Temple's bound for H₁₂¹¹⁺ as an eclipsed pentagonal dumbbell

Nucleus 1 (charge 1) is at (0,0,0.6); nucleus 2 (charge 1) is at (0,0,−0.6); nuclei 3–7 (charge 1) are at height z = 1.2, 1.275 from the z axis, at azimuths 0°, 72°, …, 288°; nuclei 8–12 (charge 1) are at height z = −1.2, 1.275 from the z axis, at azimuths 0°, 72°, …, 288°. They are held fixed. An electron in ℝ³, at distances r₁, …, r₁₂ from them, has H = −½Δ − 1/r₁ − … − 1/r₁₂ in atomic units. We enclose its ground energy E from a trial function's mean ⟨H⟩ and variance σ².

Bounds are rounded outwards (lower ones down, upper ones up), and gaps come from the printed numbers. Each basis's ⟨H⟩ and Eckart's numerator are rounded up, and ρ and Eckart's denominator down.

The point group D₅h makes the sites within {1,2} and {3–12} equivalent. The distances, which the sums use unrounded, are
site | to 1,2 | to 3–12 | others' charge/distance, summed | ⟨H⟩ in its 1s orbital
1 | 1.2 | 1.41 (×5), 2.21 (×5) | 6.65 | −6.38
3 | 1.41, 2.21 | 1.50 (×2), 2.4, 2.43 (×2), 2.83 (×2), 3.41 (×2) | 5.03 | −5.20

The ground state has no node, so the group leaves it unchanged, and all trial functions below are invariant too. If ρ is at most the next level of that symmetry, then ⟨(H−E)(H−ρ)⟩ ≥ 0, so E ≥ ⟨H⟩ − σ²/(ρ − ⟨H⟩) once ⟨H⟩ < ρ. Birman–Schwinger with N Sturmian shells on each of the 12 sites and a bounded tail certifies these floors under the first three such levels:
N | lowest | second | third | time
2 | −11.1 | −10.9 | −9.15 | 40 ms
4 | −7.32 | −5.77 | −5.07 | 30 ms
6 | −7.11 | −5.14 | −4.54 | 50 ms
8 | −7.09 | −5.08 | −4.50 | 90 ms
12 | −7.09 | −5.06 | −4.50 | 0.4 s
18 | −7.080 | −5.056 | −4.491 | 6.0 s
So take ρ = −5.06.

As a first trial function u, add up
e^(−0.2rᵢ²) + 10e^(−rᵢ²) + 4e^(−6rᵢ²) for i = 1,2;
e^(−rᵢ²) + e^(−6rᵢ²) for i = 3–12.
With T = −½Δ and V = T − H, normalized u has ⟨T⟩ = 0.86, ⟨V⟩ = 7.87, ‖Tu‖² = 2.097, 2⟨Tu,Vu⟩ = 16.794 and ⟨V²⟩ = 64.592. So ⟨H⟩ is in [−7.02, −7.01] and σ² = ‖Hu‖² − ⟨H⟩² ≈ 2.097 − 16.794 + 64.592 − 49.196, from unrounded integrals, is at most 0.699, which gives E ≥ −7.02 − 0.699/1.95 ≥ −7.38.

Now give each site Gaussians with exponents 0.05×2.5ʲ, j = 0–31 for s, 1–10 for p, 1–6 for d and 2–4 for f, and keep their combinations of that symmetry; the interval integrals take 75 s. Temple uses the Ritz vector, and Lehmann's bound is Temple's maximized over the basis, which grows in j or in angular momentum, whichever gives the smaller σ². The split is the percentage of σ² within 0.08 of a site, from 0.08 to 0.8, and beyond 0.8 (uncertified).
basis | size | ⟨H⟩ | σ² ≤ | split | Temple | Lehmann | its gap/(−E)
s, j≤3 | 8 | −7.016 | 0.999 | 38/54/8 | −7.53 | −7.49 | 6.7%
s, j≤6 | 14 | −7.074 | 0.465 | 80/18/2 | −7.31 | −7.28 | 2.9%
s, j≤10 | 22 | −7.0755 | 0.114 | 69/25/6 | −7.133 | −7.129 | 0.76%
s, j≤15 | 32 | −7.0755 | 0.0446 | 21/62/17 | −7.098 | −7.096 | 0.29%
sp, j≤15 | 62 | −7.07885 | 0.0119 | 74/23/3 | −7.0848 | −7.0839 | 0.071%
sp, j≤20 | 72 | −7.07885 | 0.00426 | 26/65/9 | −7.0810 | −7.0804 | 0.022%
spd, j≤20 | 96 | −7.078972 | 0.00119 | 73/23/4 | −7.07957 | −7.07951 | 0.0076%
spd, j≤25 | 106 | −7.078972 | 0.000453 | 30/59/11 | −7.07920 | −7.07914 | 0.0024%
spdf, j≤25 | 121 | −7.0789807 | 0.000142 | 64/28/8 | −7.079052 | −7.079046 | 0.00092%
spdf, j≤31 | 133 | −7.0789807 | 6.16×10⁻⁵ | 16/65/19 | −7.079012 | −7.079007 | 0.00037%
In the last row Temple's bound is 6.16×10⁻⁵/2.02 ≈ 3.0×10⁻⁵ under ⟨H⟩, and beats the Sturmian floor −7.080.

Raising the top exponent from 12 to 477 divides σ² by 4.1 and lifts Temple's bound by 0.18, while the unrounded ⟨H⟩ moves by 0.001. A missing cusp costs variance in proportion to (charge × ψ)² at the site. The best ψ has |ψ| = 0.64 at {1,2} and |ψ| = 0.13 at {3–12}, which, counting every site, predicts shares of 83% and 17%; within 0.08 of the sites, the row s, j≤6 has 83% and 17%.

Leaving out some of the 133 functions moves the two unrounded bounds as follows:
left out | ⟨H⟩ rises by | Lehmann falls by
j>10 | 6.3×10⁻⁶ | 0.037
exponents up to 0.125 | 8.1×10⁻⁸ | 3.7×10⁻⁷
p | 0.00043 | 0.0037
d | 2.5×10⁻⁵ | 0.00023
f | 8.0×10⁻⁶ | 9.3×10⁻⁵
those on {1,2} | 0.037 | 0.047
those on {3–12} | 0.0085 | 0.0099

The second level's floor from N = 2, −10.9, is under E itself and can't serve as ρ. With ρ = −5.77 from N = 4, Temple's last gap would be 4.7×10⁻⁵ in place of 3.0×10⁻⁵. Ignoring symmetry, ρ couldn't exceed the first excited level, about −6.238 (uncertified), which would widen the gap at least 2.4-fold. Lehmann's method with two levels under ρ = −4.5 gives E ≥ −7.079002. Its floor for the second level of this symmetry, with the second Ritz value, puts that level in [−5.05383, −5.05358], which is [2.02515, 2.02543] above E. By Eckart's inequality, at most (⟨H⟩ − E)/(ρ − E) ≤ 2.2×10⁻⁵/2.01 ≤ 1.1×10⁻⁵ of the last Ritz vector's squared norm lies outside the true state. Altogether −7.079002 ≤ E ≤ −7.0789807.